Enclosing the natural occupation numbers of formyl fluoride

Formyl fluoride, CHFO, has the SMILES FC=O, whose order numbers its heavy atoms. It is held planar, with these (y, z) in Å: F1 (−0.53, −1.15), C2 (0.02, 0.08), O3 (−0.61, 1.08), H on C2 (1.12, −0.01). Ĥ is the Coulomb Hamiltonian of 14 electrons (10 more are frozen) in 10 orbitals: 6a′² 7a′² 8a′² 1a″² 9a′² 2a″² 10a′² of Hartree–Fock (RHF) in cc-pVDZ, and the lowest 3 of the 4 virtual combinations closest to the STO-3G space. Its rounded integrals define a finite-basis problem, not the continuum one. Energies are in mEh, with totals counted from E(RHF) = −212.762 Eh. The Fock levels are 6a′ −906 (39% on F1), 7a′ −785 (46% on F1), 8a′ −724 (59% on O3), 1a″ −721 (78% on F1), 9a′ −632 (56% on F1), 2a″ −551 (62% on O3), 10a′ −506 (75% on O3), 3a″ 222 (63% on C2), 11a′ 475 (54% on C2) and 12a′ 590 (52% on C2). Percentages are uncertified weights of orbitals on atoms and, below, of vectors in excitations i → a of the RHF determinant (only the largest are listed).

ψ is the lowest of 2528 ¹A′ states (in Cs), and n₁ ≥ … ≥ n₁₀ are the eigenvalues of its spin-summed one-electron density matrix. Given sharp floors L under its energy and β under the next level, bound them from the energies E and occupations of trial states φ: the normalized Møller–Plesset wavefunctions through a given order. Bounds are rounded outwards. Widths are taken from the printed bounds; other table entries, intermediate steps and diagnostics use unrounded values.

As an exception, sums of occupations come from their rounded bounds. The margin (±) from Weyl's inequality is rounded up.

The second ¹A′ level (63% 2a″ → 3a″), rounded down, is β = 355. A verified Cholesky factorization of Ĥ − β plus a rank-one term proves that only ψ lies below it (this step needs the whole matrix, and is not timed below). A converged Temple bound gives L ≈ −80.675. By Eckart, the angle between φ and ψ has sin²θ ≤ (E − L)/(β − L). Half of any orbital's occupation is a probability, sin²α, and no measurement separates two states by more than their angle, so α moves by at most θ. By min–max this holds for each n_k.

Order 2 lies 2.1211 above L, so θ ≤ arcsin √(2.1211/435.675) ≈ 0.06984. Its n₈ = 0.0482 has α = 0.1558, so ψ's lies between 2 sin²(0.1558 − θ) and 2 sin²(0.1558 + θ), in [0.014, 0.101]. Its n₇ = 1.9583 has α = 1.4259, so ψ's lies between 2 sin²(1.4259 − θ) and 2 sin²(1.4259 + θ), in [1.909, 1.989]. Weyl's inequality with the trace distance gives only n₈ = 0.0482 ± 0.140, which does not even prove it positive. The last column divides by the uncertified true n₈ = 0.0647.
φ | dimension | ms to find φ | E − L | θ ≤ | true θ (uncertified) | n₇ of φ | of ψ | n₈ of φ | of ψ | width/n₈
RHF | 1 | <0.1 | 80.7 | 0.445 | 0.24 | 2 | [1.629, 2] | 0 | [0, 0.371] | 5.7
order 1 | 136 | 4 | 11.6 | 0.164 | 0.099 | 1.9740 | [1.849, 2] | 0.0311 | [0, 0.163] | 2.5
order 2 | 1528 | 8 | 2.12 | 0.0699 | 0.040 | 1.9583 | [1.909, 1.989] | 0.0482 | [0.014, 0.101] | 1.3
order 3 | 2528 | 12 | 0.482 | 0.0333 | 0.018 | 1.9489 | [1.925, 1.968] | 0.0590 | [0.038, 0.084] | 0.71
order 4 | 2528 | 14 | 0.129 | 0.0173 | 0.0084 | 1.9459 | [1.934, 1.957] | 0.0622 | [0.050, 0.075] | 0.39
order 6 | 2528 | 19 | 0.0212 | 0.00698 | 0.0024 | 1.9441 | [1.9394, 1.9487] | 0.0644 | [0.0595, 0.0694] | 0.15
order 8 | 2528 | 24 | 0.00932 | 0.00463 | 0.0012 | 1.9439 | [1.9408, 1.9470] | 0.0647 | [0.0614, 0.0680] | 0.10

With order 8's θ ≤ 0.00463:
occupation | φ's natural orbital | in φ | α | in ψ
n₁ | 42% 9a′ | 1.9994 | 1.5535 | [1.99903, 1.99968]
n₂ | 57% 8a′ | 1.9970 | 1.5319 | [1.9962, 1.9977]
n₃ | 91% 1a″ | 1.9935 | 1.5139 | [1.9924, 1.9946]
n₄ | 43% 10a′ | 1.9888 | 1.4958 | [1.9873, 1.9902]
n₅ | 80% 6a′ | 1.9859 | 1.4869 | [1.9843, 1.9875]
n₆ | 49% 10a′ | 1.9776 | 1.4647 | [1.9755, 1.9795]
n₇ | 91% 2a″ | 1.9439 | 1.4026 | [1.9408, 1.9470]
n₈ | 100% 3a″ | 0.0647 | 0.1808 | [0.0614, 0.0680]
n₉ | 73% 11a′ | 0.0271 | 0.1168 | [0.0250, 0.0294]
n₁₀ | 73% 12a′ | 0.0221 | 0.1052 | [0.0201, 0.0241]

The weak occupations, from n₈ on, add up to [0.106, 0.122], while 14 less the others gives [0.103, 0.125]. Between 0.02 and 1.98, a common rule for choosing active orbitals, lie n₆ to n₁₀, and provably no others. Lowering L by 0.1 would widen n₈ to [0.053, 0.077], by 1 to [0.035, 0.103] and by 10 to [0.001, 0.212].

Varying F1–C2 (moving its two sides rigidly), with new orbitals, order 8 gives:
F1–C2 | E − L | β − L | θ ≤ | n₇ of φ | of ψ | n₈ of φ | of ψ
1.20 Å | 0.00261 | 470 | 0.00236 | 1.9508 (2a″) | [1.9492, 1.9523] | 0.0570 (3a″) | [0.0554, 0.0586]
1.35 Å | 0.00932 | 436 | 0.00463 | 1.9439 (2a″) | [1.9408, 1.9470] | 0.0647 (3a″) | [0.0614, 0.0680]
1.60 Å | 0.108 | 347 | 0.0177 | 1.9376 (2a″) | [1.924, 1.950] | 0.0718 (3a″) | [0.059, 0.086]
1.80 Å | 1.20 | 254 | 0.0687 | 1.9352 (1a″) | [1.877, 1.975] | 0.0873 (11a′) | [0.039, 0.152]
2.20 Å | 68.9 | 129 | 0.821 | 1.8823 (10a′) | [0.468, 2] | 0.1542 (11a′) | [0, 1.592]